Which types of cubic operator raise the lower bound

Example 1: oxamide, in STO-3G

Oxamide (C₂H₄N₂O₂, SMILES NC(=O)C(N)=O, with its heavy atoms numbered from the left). Its nuclei are fixed at these points, in Å:
N1 −0.806 −1.579 0
C2 0.231 −0.734 0
O3 1.408 −1.036 0
C4 −0.231 0.734 0
N5 0.806 1.579 0
O6 −1.408 1.036 0
H7 −1.732 −1.179 0
H8 −0.675 −2.576 0
H9 0.675 2.576 0
H10 1.732 1.179 0
We keep 34 electrons in 28 localized RHF/STO-3G orbitals, and freeze 12 core electrons. Filled in Hartree–Fock: 1 = pz(N1), 2 = σ(N1–C2), 3 = σ(N1–H7), 4 = σ(N1–H8), 5 = σ(C2–O3), 6 = πz(C2–O3), 7 = σ(C2–C4), 8 = sp(O3), 9 = p(O3), 10 = σ(C4–N5), 11 = σ(C4–O6), 12 = πz(C4–O6), 13 = pz(N5), 14 = σ(N5–H9), 15 = σ(N5–H10), 16 = sp(O6), 17 = p(O6). Empty: 18 = σ*(N1–C2), 19 = σ*(N1–H7), 20 = σ*(N1–H8), 21 = σ*(C2–O3), 22 = πz*(C2–O3), 23 = σ*(C2–C4), 24 = σ*(C4–N5), 25 = σ*(C4–O6), 26 = πz*(C4–O6), 27 = σ*(N5–H9), 28 = σ*(N5–H10).

H is the Hamiltonian in these orbitals, defined by its integrals rounded to doubles, and E₀ is its lowest singlet energy, in this finite basis and not the continuum. Energies are in millihartree, measured from the Hartree–Fock energy, rounded to −332.24311 hartree. Hartree–Fock means the solution that our iterations reach, which need not be the lowest. Bounds are proved, rounding errors included, and other numbers are only computed. The bounds are rounded outwards, and the windows between them come from the printed numbers, as do percentages. A solve can stop short of its optimum, usually by under 0.1 millihartree, so two solves of the same program can differ slightly.

A lower bound L comes from a semidefinite program that writes H − L as a sum of squares, plus terms that vanish at this electron number and spin. The P, Q and G conditions supply the squares O†O in which O is a sum of terms a_p a_q (P), of terms a†_p a†_q (Q), or of terms a†_p a_q and a constant (G). The T2′ condition supplies (C + u)†(C + u) + (C + v)(C + v)†, whose three-body parts cancel. Here C is a sum of cubic terms a†_p a_q a_r, and u and v are sums of single annihilators. We use the doublet part of T2′, in which C has spin ½ and is a sum of terms E_pq a_r, where E_pq = a†_p↑ a_q↑ + a†_p↓ a_q↓. The dual program minimizes the energy over one- and two-electron density matrices that give the vanishing terms a zero mean and no allowed square a negative one. No real state need have these relaxed density matrices. A square's mean is a quadratic form in its coefficients, so each condition says that this form's matrix has no negative eigenvalue. To write it, we normal-order the terms with respect to Hartree–Fock, and count distinct products of spin-orbital operators as orthonormal.

An upper bound comes from a trial state, for which we try two or more choices of orbitals and starting point, suggested by a rough solve with T2′, and keep the most promising. Apart from the bound, we compute the state's second-order perturbation correction, from a random sample of its terms if there are too many to sum.

A selected-CI trial state of about 500,000 determinants in localized orbitals gives E₀ ≤ −368.5, and second-order perturbation theory would lower its energy by 4.7. P, Q and G give E₀ ≥ −505.2, so the window between the bounds is 136.7 wide.

The whole T2′ matrix has rows for 28³ = 21952 index triples pqr. It gives E₀ ≥ −378.9, a window of 10.4. We now build it up by type, with u and v ranging over all orbitals. We sort the orbitals into classes: b = 3, 4, 14, 15 (filled bonds to H); B = 19, 20, 27, 28 (empty antibonds to H); f = 1, 2, 5–13, 16, 17 (other filled); e = 18, 21–26 (other empty). A pattern such as e†be stands for the terms a†_p a_q a_r with p in e, one of q and r in b and the other in e, and ∗ is any orbital. Each round tries adding each of several patterns, and keeps the one that gains most per new triple. We stop after 11 rounds, or sooner if we have 94% of the whole matrix's gain or fewer than three candidates.

Before trying a change, we find the lowest and the fifth-lowest eigenvalue of the enlarged T2′ matrix at the present relaxed density matrices, in thousandths. A negative eigenvalue is a violation, and any above −0.05 is shown as 0.

We consider the patterns with at most one ∗. A round's candidates are those that hold under 45% of all triples and would add something, counting as one any that would add the same triples. If that makes 20 or more, we cut them down to those that would add at least 10% to our triples, or at least 2% of all triples. If there are more than twelve candidates, we make a quick estimate of the lowest eigenvalue with each, and try the seven with the lowest ratio of that to (new triples)^0.6, and four others at random.

Round 1. We try 11 of the 66 candidates.
pattern | new triples | lowest eigenvalue | fifth
b†B∗ | 832 | −2.7 | −1.8
B†Bf | 416 | −1.8 | −1.2
f†ee | 637 | −17.0 | −3.7
f†e∗ | 4459 | −24.9 | −12.1
e†bB | 224 | −3.7 | −3.1
e†Be | 392 | 0 | 0
e†ff | 1183 | −21.2 | −8.9
e†f∗ | 3913 | −29.4 | −15.1
∗†bB | 896 | −4.1 | −3.3
∗†ff | 4732 | −26.3 | −12.7
∗†ee | 1372 | −20.3 | −5.2
Gains (here and below, from the unrounded bounds), largest first: f†e∗ 38.7, e†f∗ 30.0, ∗†ff 26.8, ∗†ee 14.2, e†ff 14.1, f†ee 8.7, ∗†bB 2.1, e†bB 0.71, b†B∗ 0.64, B†Bf 0.02, e†Be 0.00.
We add f†ee, which makes 637 triples and gives E₀ ≥ −496.6, a window of 128.1.

Round 2, with f†ee. We try 11 of the 65 candidates.
pattern | new triples | lowest eigenvalue | fifth
b†BB | 64 | −4.7 | −0.1
B†bB | 128 | −4.6 | −1.6
B†Bf | 416 | −7.0 | −4.5
B†e∗ | 1372 | −5.6 | −4.0
f†Be | 728 | −10.3 | −3.6
e†BB | 112 | −0.7 | −0.3
e†ff | 1183 | −14.4 | −5.2
e†f∗ | 3913 | −27.2 | −13.3
e†ee | 343 | −6.7 | −1.8
e†e∗ | 2401 | −15.0 | −9.6
∗†ff | 4732 | −22.8 | −11.5
Gains, largest first: e†f∗ 33.6, ∗†ff 27.3, e†e∗ 16.1, e†ff 9.5, B†Bf 4.2, f†Be 4.0, B†e∗ 3.6, e†ee 3.5, B†bB 2.5, b†BB 1.8, e†BB 0.12.
We add b†BB, which makes 701 triples and gives E₀ ≥ −494.7, a window of 126.2.

Round 3, with f†ee and b†BB. We try 11 of the 61 candidates.
pattern | new triples | lowest eigenvalue | fifth
b†bB | 128 | −1.8 | −0.4
b†Be | 224 | −5.1 | −1.7
B†bB | 128 | −3.7 | −2.6
B†be | 224 | −2.2 | −0.8
f†Be | 728 | −10.7 | −4.9
f†f∗ | 7267 | −20.6 | −15.4
e†Bf | 728 | −5.9 | −4.0
e†ff | 1183 | −14.2 | −4.9
e†f∗ | 3913 | −26.7 | −13.3
e†ee | 343 | −7.3 | −2.4
∗†Be | 1568 | −15.7 | −8.3
Gains, largest first: f†f∗ 37.1, e†f∗ 34.6, ∗†Be 17.2, e†ff 9.3, f†Be 7.6, e†ee 4.0, b†Be 3.6, e†Bf 3.3, B†bB 2.7, B†be 1.4, b†bB 0.20.
We add B†bB, which makes 829 triples and gives E₀ ≥ −492.1, a window of 123.6.

Round 4, with f†ee, b†BB and B†bB. We try 11 of the 60 candidates.
pattern | new triples | lowest eigenvalue | fifth
b†Be | 224 | −4.9 | −1.7
b†ee | 196 | −1.4 | −0.5
B†Bf | 416 | −6.4 | −4.2
f†BB | 208 | −3.7 | −0.9
f†Be | 728 | −9.9 | −3.6
e†Bf | 728 | −5.4 | −3.9
e†ff | 1183 | −14.2 | −5.4
e†f∗ | 3913 | −26.5 | −13.1
e†ee | 343 | −7.3 | −2.3
∗†bB | 768 | −4.2 | −3.2
∗†Be | 1568 | −14.0 | −7.5
Gains, largest first: e†f∗ 36.2, ∗†Be 17.9, e†ff 9.6, f†Be 8.4, b†Be 5.3, B†Bf 4.8, e†Bf 4.8, e†ee 4.3, ∗†bB 2.8, f†BB 1.9, b†ee 1.3.
We add b†Be, which makes 1053 triples and gives E₀ ≥ −486.7, a window of 118.2.

Round 5, with f†ee, b†BB, B†bB and b†Be. We try 11 of the 59 candidates.
pattern | new triples | lowest eigenvalue | fifth
b†bf | 416 | −6.0 | −2.8
B†Bf | 416 | −6.4 | −4.6
f†bf | 1352 | −7.9 | −3.5
f†BB | 208 | −4.6 | −1.2
f†Be | 728 | −10.5 | −4.1
e†bB | 224 | −4.0 | −3.0
e†ff | 1183 | −13.7 | −5.0
e†f∗ | 3913 | −26.8 | −12.8
e†ee | 343 | −7.4 | −2.6
∗†bB | 768 | −4.4 | −3.3
∗†Be | 1344 | −12.3 | −6.0
Gains, largest first: e†f∗ 37.3, ∗†Be 12.6, f†Be 10.6, e†ff 9.0, B†Bf 5.7, e†ee 4.7, f†BB 3.6, f†bf 2.7, ∗†bB 2.6, b†bf 2.0, e†bB 1.7.
We add f†BB, which makes 1261 triples and gives E₀ ≥ −483.1, a window of 114.6.

Round 6, with f†ee, b†BB, B†bB, b†Be and f†BB. We try 11 of the 56 candidates.
pattern | new triples | lowest eigenvalue | fifth
b†bB | 128 | −1.9 | −0.4
b†e∗ | 1148 | −4.1 | −2.8
B†Bf | 416 | −7.4 | −4.4
f†Be | 728 | −10.9 | −5.4
f†e∗ | 3822 | −17.6 | −13.4
e†bB | 224 | −4.6 | −3.4
e†B∗ | 1456 | −7.5 | −6.3
e†ff | 1183 | −13.6 | −4.7
e†f∗ | 3913 | −26.8 | −12.5
e†ee | 343 | −7.6 | −2.8
∗†Be | 1344 | −12.8 | −7.1
Gains, largest first: f†e∗ 40.3, e†f∗ 38.2, ∗†Be 15.0, f†Be 12.9, e†B∗ 10.7, e†ff 8.7, e†ee 5.2, B†Bf 5.1, b†e∗ 3.9, e†bB 2.3, b†bB 0.30.
We add f†Be, which makes 1989 triples and gives E₀ ≥ −470.3, a window of 101.8.

Round 7, with f†ee, b†BB, B†bB, b†Be, f†BB and f†Be. We try 11 of the 51 candidates.
pattern | new triples | lowest eigenvalue | fifth
b†ff | 676 | −2.5 | −1.9
B†Bf | 416 | −5.8 | −4.0
e†bB | 224 | −5.4 | −3.2
e†be | 392 | −5.3 | −1.3
e†ff | 1183 | −14.5 | −4.4
e†f∗ | 3913 | −28.5 | −12.5
e†ee | 343 | −8.2 | −3.0
e†e∗ | 2401 | −16.5 | −11.3
∗†bb | 448 | −1.0 | −0.6
∗†bf | 2912 | −8.6 | −5.2
∗†ee | 735 | −9.2 | −4.5
Gains, largest first: e†f∗ 34.4, e†e∗ 22.1, ∗†ee 10.2, e†ff 9.5, e†ee 6.2, B†Bf 3.5, ∗†bf 3.0, e†bB 2.0, b†ff 1.8, e†be 1.4, ∗†bb 0.93.
We add e†ee, which makes 2332 triples and gives E₀ ≥ −464.1, a window of 95.6.

Round 8, with f†ee, b†BB, B†bB, b†Be, f†BB, f†Be and e†ee. We try 11 of the 45 candidates.
pattern | new triples | lowest eigenvalue | fifth
B†Bf | 416 | −6.2 | −4.2
f†Bf | 1352 | −6.7 | −3.9
f†B∗ | 1768 | −7.3 | −4.2
f†fe | 2366 | −19.6 | −10.5
f†f∗ | 7267 | −23.3 | −16.9
f†e∗ | 3094 | −19.9 | −10.9
e†Be | 392 | −6.2 | −2.7
e†ff | 1183 | −23.3 | −7.5
e†f∗ | 3913 | −28.8 | −12.1
∗†Be | 616 | −6.8 | −3.6
∗†ff | 4732 | −28.1 | −12.6
Gains, largest first: f†f∗ 42.6, e†f∗ 32.6, f†e∗ 32.3, ∗†ff 30.4, f†fe 29.1, e†ff 13.9, B†Bf 4.2, f†B∗ 3.0, f†Bf 2.5, ∗†Be 2.4, e†Be 1.8.
We add f†fe, which makes 4698 triples and gives E₀ ≥ −435.0, a window of 66.5.

Round 9, with f†ee, b†BB, B†bB, b†Be, f†BB, f†Be, e†ee and f†fe. We try 11 of the 35 candidates.
pattern | new triples | lowest eigenvalue | fifth
b†b∗ | 832 | −6.6 | −4.0
b†f∗ | 2236 | −6.8 | −4.0
B†B∗ | 704 | −8.6 | −4.2
B†e∗ | 1372 | −7.6 | −5.2
f†ff | 2197 | −11.5 | −6.1
e†B∗ | 1456 | −11.0 | −5.0
e†ff | 1183 | −11.4 | −5.0
e†e∗ | 2058 | −14.8 | −7.4
∗†bB | 768 | −4.0 | −3.7
∗†be | 1568 | −7.0 | −4.2
∗†Be | 616 | −8.6 | −3.9
Gains, largest first: e†e∗ 12.8, e†ff 10.9, e†B∗ 8.0, f†ff 7.1, b†f∗ 6.6, B†B∗ 6.5, b†b∗ 6.2, ∗†be 6.1, B†e∗ 5.6, ∗†bB 4.9, ∗†Be 3.3.
We add B†B∗, which makes 5402 triples and gives E₀ ≥ −428.5, a window of 60.0.

Round 10, with f†ee, b†BB, B†bB, b†Be, f†BB, f†Be, e†ee, f†fe and B†B∗. We try 11 of the 33 candidates.
pattern | new triples | lowest eigenvalue | fifth
b†B∗ | 544 | −3.0 | −2.1
B†e∗ | 1148 | −3.2 | −2.2
f†B∗ | 1768 | −3.4 | −2.4
f†ff | 2197 | −10.5 | −5.1
f†f∗ | 4901 | −12.6 | −6.7
e†B∗ | 1456 | −3.8 | −2.8
e†ff | 1183 | −10.1 | −4.6
e†fe | 1274 | −5.4 | −2.8
e†f∗ | 3913 | −14.3 | −7.1
e†e∗ | 2058 | −8.5 | −3.6
∗†ff | 4732 | −12.8 | −7.6
Gains, largest first: e†f∗ 21.5, ∗†ff 18.0, e†ff 10.7, f†f∗ 10.6, e†e∗ 10.2, e†fe 7.9, e†B∗ 5.8, f†ff 5.7, b†B∗ 5.3, f†B∗ 4.6, B†e∗ 4.3.
We add b†B∗, which makes 5946 triples and gives E₀ ≥ −423.2, a window of 54.7.

Round 11, with f†ee, b†BB, B†bB, b†Be, f†BB, f†Be, e†ee, f†fe, B†B∗ and b†B∗. We try 11 of the 32 candidates.
pattern | new triples | lowest eigenvalue | fifth
b†fe | 728 | −1.5 | −1.1
f†ff | 2197 | −9.9 | −4.8
f†f∗ | 4901 | −12.0 | −6.1
e†B∗ | 1456 | −3.0 | −2.5
e†ff | 1183 | −9.8 | −4.4
e†fe | 1274 | −4.8 | −2.6
e†f∗ | 3913 | −13.8 | −6.6
e†e∗ | 2058 | −7.4 | −3.4
∗†bb | 448 | −2.0 | −0.7
∗†ff | 4732 | −12.4 | −7.3
∗†fe | 2730 | −6.0 | −3.4
Gains, largest first: e†f∗ 21.7, ∗†ff 18.7, e†ff 11.0, ∗†fe 10.3, e†e∗ 10.1, f†f∗ 9.9, e†fe 7.9, f†ff 5.8, e†B∗ 5.2, ∗†bb 3.1, b†fe 1.8.
We add e†ff, which makes 7129 triples and gives E₀ ≥ −412.2, a window of 43.7.

So 32% of the triples gain 93.0 of the possible 126.3, or 74%.

Example 2: the anion C₂H₄NO⁻ (SMILES [CH-]1NCO1), in the valence orbitals of 6-31G

The definitions and methods carry over from above, with every symbol now referring to this example.

The anion C₂H₄NO⁻ (SMILES [CH-]1NCO1, with its heavy atoms numbered from the left). Its nuclei are fixed at these points, in Å:
C1 −0.047 1.009 0.512
N 0.016 −0.479 0.971
C3 0.13 −0.756 −0.439
O −0.176 0.484 −0.948
H5 1.053 1.308 0.563
H6 −0.923 −0.723 1.295
H7 1.186 −1.057 −0.672
H8 −0.521 −1.574 −0.841
We keep 24 electrons in 20 localized RHF/6-31G valence orbitals, freeze 8 core electrons and leave out everything beyond the span of the intrinsic atomic orbitals (built on a minimal ANO-RCC basis). Filled in Hartree–Fock: 1 = sp(C1), 2 = σ(C1–N), 3 = σ(C1–O), 4 = σ(C1–H5), 5 = sp(N), 6 = σ(N–C3), 7 = σ(N–H6), 8 = σ(C3–O), 9 = σ(C3–H7), 10 = σ(C3–H8), 11 = sp(O), 12 = p(O). Empty: 13 = σ*(C1–N), 14 = σ*(C1–O), 15 = σ*(C1–H5), 16 = σ*(N–C3), 17 = σ*(N–H6), 18 = σ*(C3–O), 19 = σ*(C3–H7), 20 = σ*(C3–H8).

Energies are in millihartree, measured from the Hartree–Fock energy, rounded to −207.09117 hartree.

A selected-CI trial state of about 1 million determinants in localized orbitals gives E₀ ≤ −221.2, and second-order perturbation theory would lower its energy by 0.52. P, Q and G give E₀ ≥ −296.9, so the window between the bounds is 75.7 wide.

The whole T2′ matrix has rows for 20³ = 8000 index triples pqr. It gives E₀ ≥ −224.2, a window of 3.0. We now build it up by type, with u and v ranging over all orbitals. We sort the orbitals into classes: n = 1, 5, 11, 12 (filled, on one atom); f = 2–4, 6–10 (other filled); e = 13–20 (empty). A pattern such as e†ne stands for the terms a†_p a_q a_r with p in e, one of q and r in n and the other in e. Each round tries adding each of several patterns, and keeps the one that gains most.

We consider the patterns with a class for every index. If there are more than twelve candidates, we make a quick estimate of the lowest eigenvalue with each, and try the seven with the lowest estimates, and four others at random.

Round 1. We try 11 of the 18 candidates.
pattern | new triples | lowest eigenvalue | fifth
n†nn | 64 | 0 | 0
n†ne | 256 | 0 | 0
n†ff | 256 | 0 | 0
n†fe | 512 | −1.7 | −0.9
n†ee | 256 | 0 | 0
f†ff | 512 | −4.7 | −1.8
f†fe | 1024 | −8.9 | −6.5
f†ee | 512 | −15.8 | −7.6
e†ff | 512 | −11.6 | −3.2
e†fe | 1024 | −9.5 | −6.7
e†ee | 512 | −5.3 | −3.4
Gains (here and below, from the unrounded bounds), largest first: f†ee 13.2, e†fe 8.4, f†fe 8.1, e†ff 4.1, f†ff 0.28, e†ee 0.18, n†fe 0.14, n†nn 0.00, n†ne 0.00, n†ff 0.00, n†ee 0.00.
We add f†ee, which makes 512 triples and gives E₀ ≥ −283.7, a window of 62.5.

Round 2, with f†ee. We try 11 of the 17 candidates.
pattern | new triples | lowest eigenvalue | fifth
n†nn | 64 | −5.8 | −0.6
n†nf | 256 | −5.3 | −3.3
n†ee | 256 | −14.1 | −6.5
f†nn | 128 | −0.5 | −0.3
f†nf | 512 | −7.1 | −2.8
f†ne | 512 | −2.5 | −2.0
f†ff | 512 | −6.8 | −5.4
f†fe | 1024 | −7.7 | −5.7
e†nf | 512 | −0.1 | 0
e†ne | 512 | −8.0 | −3.2
e†fe | 1024 | −11.0 | −9.1
Gains, largest first: n†ee 18.1, e†fe 15.6, f†fe 6.3, n†nf 5.2, e†ne 3.8, f†ff 3.6, n†nn 2.1, f†nf 1.4, f†ne 0.87, f†nn 0.10, e†nf 0.09.
We add n†ee, which makes 768 triples and gives E₀ ≥ −265.6, a window of 44.4.

Round 3, with f†ee and n†ee. We try 11 of the 16 candidates.
pattern | new triples | lowest eigenvalue | fifth
n†fe | 512 | −3.4 | −2.6
f†nn | 128 | −0.4 | −0.2
f†nf | 512 | −6.0 | −2.4
f†ne | 512 | −4.4 | −2.1
f†ff | 512 | −6.8 | −4.9
f†fe | 1024 | −8.3 | −6.7
e†nn | 128 | 0 | 0
e†nf | 512 | −0.2 | −0.1
e†ne | 512 | −5.8 | −2.3
e†fe | 1024 | −11.5 | −8.7
e†ee | 512 | −7.0 | −4.9
Gains, largest first: e†fe 12.6, f†fe 8.1, e†ee 6.5, f†ff 3.5, e†ne 2.6, n†fe 2.2, f†nf 1.8, f†ne 1.6, e†nf 0.22, f†nn 0.13, e†nn 0.03.
We add e†fe, which makes 1792 triples and gives E₀ ≥ −253.0, a window of 31.8.

Round 4, with f†ee, n†ee and e†fe. We try 11 of the 15 candidates.
pattern | new triples | lowest eigenvalue | fifth
n†nf | 256 | −4.5 | −2.5
n†ff | 256 | −1.7 | −1.1
n†fe | 512 | −2.7 | −2.0
f†nn | 128 | −1.5 | −0.3
f†nf | 512 | −4.3 | −1.1
f†ne | 512 | −2.7 | −1.1
f†fe | 1024 | −5.1 | −3.2
e†nf | 512 | −0.6 | −0.4
e†ne | 512 | −4.9 | −1.6
e†ff | 512 | −5.5 | −1.8
e†ee | 512 | −5.0 | −2.4
Gains, largest first: f†fe 6.5, e†ee 4.8, e†ne 3.7, n†fe 2.5, f†nf 2.3, e†ff 1.7, n†nf 1.6, f†ne 1.2, n†ff 0.89, f†nn 0.64, e†nf 0.55.
We add f†fe, which makes 2816 triples and gives E₀ ≥ −246.5, a window of 25.3.

Round 5, with f†ee, n†ee, e†fe and f†fe. We try 11 of the 14 candidates.
pattern | new triples | lowest eigenvalue | fifth
n†nn | 64 | −1.8 | −0.4
n†nf | 256 | −4.0 | −2.0
n†ne | 256 | −2.9 | −1.6
n†fe | 512 | −2.7 | −1.0
f†nn | 128 | −1.3 | −0.4
f†nf | 512 | −3.6 | −1.0
f†ne | 512 | −3.7 | −1.8
f†ff | 512 | −2.0 | −1.2
e†nn | 128 | −2.6 | −0.3
e†ne | 512 | −4.2 | −1.9
e†ee | 512 | −4.8 | −2.7
Gains, largest first: e†ee 7.0, f†ne 3.7, n†ne 3.4, e†ne 3.4, f†ff 2.0, f†nf 1.9, e†nn 1.8, n†fe 1.7, n†nf 1.6, n†nn 0.64, f†nn 0.63.
We add e†ee, which makes 3328 triples and gives E₀ ≥ −239.5, a window of 18.3.

Round 6, with f†ee, n†ee, e†fe, f†fe and e†ee. We try 11 of the 13 candidates.
pattern | new triples | lowest eigenvalue | fifth
n†nn | 64 | −1.3 | −0.2
n†nf | 256 | −3.9 | −1.7
n†ne | 256 | −2.6 | −1.5
n†ff | 256 | −1.1 | −0.6
n†fe | 512 | −2.9 | −1.1
f†nf | 512 | −3.0 | −0.9
f†ne | 512 | −3.8 | −1.9
f†ff | 512 | −1.8 | −1.0
e†nn | 128 | −1.6 | −0.4
e†nf | 512 | −2.4 | −0.6
e†ne | 512 | −3.3 | −0.6
Gains, largest first: f†ne 3.8, n†ne 3.2, e†nf 2.3, e†ne 2.3, n†fe 2.2, f†ff 1.8, f†nf 1.5, n†nf 1.4, e†nn 1.3, n†ff 0.66, n†nn 0.52.
We add f†ne, which makes 3840 triples and gives E₀ ≥ −235.7, a window of 14.5.

Round 7, with f†ee, n†ee, e†fe, f†fe, e†ee and f†ne.
pattern | new triples | lowest eigenvalue | fifth
n†nn | 64 | −0.9 | −0.1
n†nf | 256 | −2.7 | −0.8
n†ne | 256 | −2.0 | −1.0
n†ff | 256 | −0.7 | −0.3
n†fe | 512 | −2.8 | −1.0
f†nn | 128 | −0.4 | −0.2
f†nf | 512 | −1.3 | −0.4
f†ff | 512 | −1.4 | −0.8
e†nn | 128 | −1.1 | −0.2
e†nf | 512 | −1.1 | −0.4
e†ne | 512 | −2.2 | −0.4
e†ff | 512 | −1.3 | −0.8
Gains, largest first: n†ne 2.3, e†ff 1.9, n†fe 1.6, e†ne 1.5, f†ff 1.4, e†nf 1.1, n†nf 0.89, e†nn 0.89, f†nf 0.87, n†nn 0.39, f†nn 0.39, n†ff 0.38.
We add n†ne, which makes 4096 triples and gives E₀ ≥ −233.4, a window of 12.2.

Round 8, with f†ee, n†ee, e†fe, f†fe, e†ee, f†ne and n†ne.
pattern | new triples | lowest eigenvalue | fifth
n†nn | 64 | −2.5 | −0.2
n†nf | 256 | −1.9 | −0.7
n†ff | 256 | −0.7 | −0.3
n†fe | 512 | −3.3 | −1.1
f†nn | 128 | −1.1 | −0.3
f†nf | 512 | −1.0 | −0.3
f†ff | 512 | −1.5 | −0.7
e†nn | 128 | −1.7 | −0.3
e†nf | 512 | −1.0 | −0.4
e†ne | 512 | −1.5 | −0.2
e†ff | 512 | −2.4 | −1.0
Gains, largest first: e†ff 2.6, n†fe 1.8, f†ff 1.4, e†ne 1.3, e†nf 1.1, e†nn 0.77, f†nf 0.69, n†nf 0.63, n†nn 0.47, n†ff 0.42, f†nn 0.38.
We add e†ff, which makes 4608 triples and gives E₀ ≥ −230.7, a window of 9.5.

Round 9, with f†ee, n†ee, e†fe, f†fe, e†ee, f†ne, n†ne and e†ff.
pattern | new triples | lowest eigenvalue | fifth
n†nn | 64 | −2.9 | −0.1
n†nf | 256 | −0.7 | −0.3
n†ff | 256 | −0.8 | −0.3
n†fe | 512 | −3.1 | −0.9
f†nn | 128 | −1.3 | −0.2
f†nf | 512 | −0.5 | −0.2
f†ff | 512 | −0.7 | −0.5
e†nn | 128 | −2.1 | −0.3
e†nf | 512 | −1.1 | −0.6
e†ne | 512 | −1.3 | −0.2
Gains, largest first: e†nf 1.8, n†fe 1.7, f†ff 1.0, e†ne 1.0, e†nn 0.86, f†nf 0.50, n†nf 0.44, n†nn 0.41, n†ff 0.33, f†nn 0.33.
We add e†nf, which makes 5120 triples and gives E₀ ≥ −228.9, a window of 7.7.

Round 10, with f†ee, n†ee, e†fe, f†fe, e†ee, f†ne, n†ne, e†ff and e†nf.
pattern | new triples | lowest eigenvalue | fifth
n†nn | 64 | −2.4 | −0.1
n†nf | 256 | −0.5 | −0.2
n†ff | 256 | −0.8 | −0.2
n†fe | 512 | −2.8 | −0.9
f†nn | 128 | −1.1 | −0.2
f†nf | 512 | −0.4 | −0.1
f†ff | 512 | −0.5 | −0.3
e†nn | 128 | −2.3 | −0.4
e†ne | 512 | −0.9 | −0.2
Gains, largest first: n†fe 1.5, e†nn 1.3, f†ff 0.82, e†ne 0.78, f†nf 0.46, n†nf 0.36, n†nn 0.35, f†nn 0.33, n†ff 0.25.
We add n†fe, which makes 5632 triples and gives E₀ ≥ −227.4, a window of 6.2.

So 70% of the triples gain 69.5 of the possible 72.7, or 96%.